What does it cost to align the spins of Sm⁴⁷⁺?

Sm⁴⁷⁺ (phosphorus-like samarium) has 15 electrons and a fixed nucleus, with H = Σᵢ(−½∇ᵢ² − 62/rᵢ) + W (continuum, nonrelativistic, atomic units), where W sums 1/rᵢⱼ over 105 pairs. Bound the lowest energy E(S) at total spin S = 1/2, 3/2, 5/2, 7/2, 9/2, 11/2, 13/2 and 15/2, and compare it with the ground state's, E₀.

Bounds, including those on the percentage cost of full polarization, are rounded outwards (lower ones down, upper ones up). Gaps and percentages come from the printed numbers.

The Hartree–Fock determinant [Ne] 3s² 3p³ ⁴S° gives E₀ ≤ −7926. A multiplet of spin S or more has a component with 15/2 + S electrons up and 15/2 − S down, which fill levels separately. Without W, shell n holds n² of each at −1922/n²:

S | up, by shell | down, by shell | Σ 1/(2n²) | E(S) ≥
1/2 | 1 + 4 + 3 | 1 + 4 + 2 | 41/18 | −8756
3/2 | 1 + 4 + 4 | 1 + 4 + 1 | 41/18 | −8756
5/2 | 1 + 4 + 5 | 1 + 4 | 41/18 | −8756
7/2 | 1 + 4 + 6 | 1 + 3 | 53/24 | −8489
9/2 | 1 + 4 + 7 | 1 + 2 | 77/36 | −8222
11/2 | 1 + 4 + 8 | 1 + 1 | 149/72 | −7955
13/2 | 1 + 4 + 9 | 1 | 2 | −7688
15/2 | 1 + 4 + 9 + 1 | 0 | 49/32 | −5887

This already excludes S ≥ 13/2 for the ground state. Smearing the 15 electrons to Gaussians of width s lowers their repulsion, and their difference from a screening charge (charges q shaped like exp(−r²/a²)) has a positive Coulomb energy. Dropping that square gives Onsager's inequality W ≥ Σᵢu(rᵢ) − D, with u(r) = maxₛ[Σq erf(r/√(a² + s²))/r − 1/(√(2π)s)] and D = ΣΣqq′/√(π(a² + a′²)). That leaves independent electrons, whose lowest levels we add up. In −½∇² − 62/r + u with no condition on the spin, (q, a) = (1.9, 0.025), (6.7, 0.073), (6.4, 0.21) gives D ≤ 849.41 and, per electron, the lower bounds 1s² −1755.97, 2s² −373.94, 2p⁶ −363.69, 3s² −150.54, 3p³ −146.64, so E₀ ≥ −7182.96 − 849.41 ≥ −8033.

Refitting the screening for each S, and taking a determinant of that spin, brackets each excitation energy:

S | determinant | E(S) ≤ | E(S) ≥ | E(S) − E₀
1/2 | [Ne] 3s² 3p³ | −7925 | −8033 | 0 to 108
3/2 | [Ne] 3s² 3p³ | −7926 | −8033 | 0 to 107
5/2 | [Ne] 3s 3p³ 3d | −7917 | −8023 | 0 to 116
7/2 | 1s² 2s² 2p⁵ 3s 3p³ 3d² | −7699 | −7798 | 128 to 334
9/2 | 1s² 2s² 2p⁴ 3s 3p³ 3d³ | −7479 | −7571 | 355 to 554
11/2 | 1s² 2s² 2p³ 3s 3p³ 3d⁴ | −7257 | −7340 | 586 to 776
13/2 | 1s² 2s 2p³ 3s 3p³ 3d⁵ | −7025 | −7100 | 826 to 1008
15/2 | 1s 2s 2p³ 3s 3p³ 3d⁵ 4s | −5334 | −5386 | 2540 to 2699

Here are the certificates for four of these rows. For S = 5/2, (q, a) = (1.9, 0.025), (6.7, 0.074), (6.3, 0.2) and D ≤ 853.05 (the unrounded sum of self-energies near 57.6, 242, 79.2 and cross terms near 184, 67.0, 223). For S = 7/2, (q, a) = (1.9, 0.025), (6, 0.075), (7.1, 0.2) and D ≤ 812.93 (the unrounded sum of self-energies near 57.6, 191, 101 and cross terms near 163, 75.5, 225). For S = 11/2, (q, a) = (1.8, 0.025), (4.6, 0.077), (8.5, 0.2) and D ≤ 712.39 (the unrounded sum of self-energies near 51.7, 110, 144 and cross terms near 115, 85.7, 206). For S = 15/2, (q, a) = (2, 0.041), (6.2, 0.12), (6.7, 0.25) and D ≤ 577.40 (the unrounded sum of self-energies near 38.9, 128, 71.6 and cross terms near 110, 59.7, 169). Lower bounds on the filled levels:

subshell | S = 5/2 | S = 7/2 | S = 11/2 | S = 15/2
1s | 1↑ 1↓ −1755.99 | 1↑ 1↓ −1762.38 | 1↑ 1↓ −1778.47 | 1↑ −1808.83
2s | 1↑ 1↓ −373.52 | 1↑ 1↓ −376.19 | 1↑ 1↓ −383.49 | 1↑ −394.19
2p | 3↑ 3↓ −363.29 | 3↑ 2↓ −366.65 | 3↑ −375.47 | 3↑ −388.53
3s | 1↑ −150.48 | 1↑ −150.95 | 1↑ −153.13 | 1↑ −156.51
3p | 3↑ −146.54 | 3↑ −147.15 | 3↑ −149.67 | 3↑ −153.57
3d | 1↑ −140.21 | 2↑ −140.92 | 4↑ −143.78 | 5↑ −147.91
4s | empty | empty | empty | 1↑ −82.88

So E(5/2) ≥ −7169.07 − 853.05 ≥ −8023, E(7/2) ≥ −6984.63 − 812.93 ≥ −7798, E(11/2) ≥ −6627.59 − 712.39 ≥ −7340 and E(15/2) ≥ −4808.26 − 577.40 ≥ −5386. As −7798 > −7926, every ground state of Sm⁴⁷⁺ has S ≤ 5/2. S = 5/2 is not excluded: its determinant is 9 above the best one, but its gap is 106. Between neighbouring rows the bounds prove E(5/2) < E(7/2), E(7/2) < E(9/2), E(9/2) < E(11/2), E(11/2) < E(13/2) and E(13/2) < E(15/2).

Each gap, split by evaluating the steps in the determinant, against its exchange energy X (uncertified):

S | gap | smearing loss | dropped square | the rest | X | gap/X
1/2 | 108 | 49 | 57 | 2 | 121 | 0.89
3/2 | 107 | 48 | 57 | 2 | 121 | 0.88
5/2 | 106 | 48 | 56 | 2 | 123 | 0.86
7/2 | 99 | 45 | 53 | 1 | 120 | 0.83
9/2 | 92 | 42 | 48 | 2 | 117 | 0.79
11/2 | 83 | 37.6 | 44.7 | 0.7 | 115 | 0.72
13/2 | 75 | 33 | 40 | 2 | 116 | 0.65
15/2 | 52 | 20 | 31 | 1 | 100 | 0.52

From S = 1/2 to 15/2 the antiparallel pairs, which no Fermi hole keeps apart, go from 56 to 0, and the smearing loss from 40% to 20% of X. Full polarization costs between 32.0% and 33.6% of the total binding energy.